Temple's bound with a proved gap for a ring of 11 sites in the Hubbard model

The 11 sites have one orbital each, and the 11 bonds are 1–2–…–11 and 1–11. The Hamiltonian is H = −t Σ hᵢⱼ + U Σ nᵢ↑nᵢ↓, where hᵢⱼ = Σσ (c†ᵢσ cⱼσ + h.c.) hops along a bond. Here t = 1 and U = 8, so energies are in units of t.

With four electrons and total spin 1, this finite lattice model has 1,485 multiplets, with energies E₀ ≤ E₁ ≤ …. We bound E₀ from both sides, using only products of the Hamiltonian with vectors.

Bounds are rounded outwards: lower ones (including Temple's ρ) down, and upper ones (the mean energies) up. Differences and percentages come from the printed numbers.

Temple's inequality says that a state with mean energy m and variance σ² gives E₀ ≥ m − σ²/(ρ − m), provided that m < ρ ≤ E₁. It follows from ⟨(H − E₀)(H − ρ)⟩ ≥ 0. A Ritz value for E₁ is an upper bound, so it can't serve as ρ. But the repulsion is positive, so no level Eⱼ falls as U grows, and at U = 0 all are known. The one-electron levels are −2, −1.6825 (twice), −0.8308 (twice), 0.2846 (twice), 1.3097 (twice) and 1.9190 (twice). Listing their occupations from the lowest up, the free triplets begin:

level | occupations | energy
E₀ | 211 | −7.3650
E₁–E₂ | 121, 112 | −7.0475
E₃–E₆ | 2101, 21001, 2011, … | −6.5133

The free E₁ gives ρ = −7.048, but at U = 8 the best trial state has m = −6.6659076, which is above it. So start from E₃ ≥ −6.514 and raise U in steps, with the start and the steps planned from the numerical low spectrum up to the final U. Eⱼ ≥ x means that at most j levels lie below x, so finding i of them in a window under x leaves at most j − i below the window, there and at all larger U. Residuals verify each value to 10⁻⁴ (<0.01 s in all, without the planning).

U | known | eigenvalues found below that | conclusion
6.8 | E₃ ≥ −6.514 | −6.5165, −6.5165 | E₁ ≥ −6.517

So ρ = −6.517 is valid at U = 8. The trial states are Lanczos vectors grown from the free ground triplet, which has Σ⟨nᵢ↑nᵢ↓⟩ = 11×0.02479 = 0.27269, and so m ≈ −7.3650 + 8×0.27269. The tridiagonal matrix begins with −5.18, 3.51, −2.75, 1.11, 1.43 on its diagonal and 3.56, 2.11, 2.27, 4.70 beside it. Lehmann's bound is Temple's for the vector of the same Krylov space that makes it highest. Widths are shares of the 1.48 that m gains in all.

Lanczos steps | m ≥ E₀ | σ² | ρ − m | Temple | width | Lehmann | width
0 | −5.183 | 12.7 | −1.334 | no bound | – | no bound | –
1 | −6.456 | 0.504 | −0.061 | no bound | – | no bound | –
2 | −6.6004 | 0.203 | 0.0834 | −9.04 | 165% | −8.55 | 132%
3 | −6.632 | 0.108 | 0.115 | −7.58 | 64% | −7.21 | 39%
4 | −6.655 | 0.0334 | 0.138 | −6.90 | 17% | −6.82 | 11%
6 | −6.6644 | 0.00441 | 0.1474 | −6.695 | 2.1% | −6.686 | 1.5%
8 | −6.66575 | 0.000713 | 0.14875 | −6.6706 | 0.33% | −6.6690 | 0.22%
10 | −6.665899 | 0.000048 | 0.148899 | −6.66623 | 0.022% | −6.66616 | 0.018%
12 | −6.6659076 | 0.0000032 | 0.1489076 | −6.665930 | 0.0015% | −6.665926 | 0.0012%

Taking E₀ ≈ −6.6659076, after four steps the upper bound is off by 0.011 and Temple's by 0.23. The inequality allows the admixed states to sit at ρ, 0.149 above E₀, while their typical excitation energy σ²/(m − E₀) is 0.0334/0.011 ≈ 3.0. The numerical E₁ ≈ −6.499 in place of ρ would narrow Temple's last bracket by a factor of 1.12. Temple's last bound is −6.665930, and Lehmann's best gives −6.665926 ≤ E₀ ≤ −6.6659076. This triplet is nondegenerate, with the next at least 0.1489076 higher.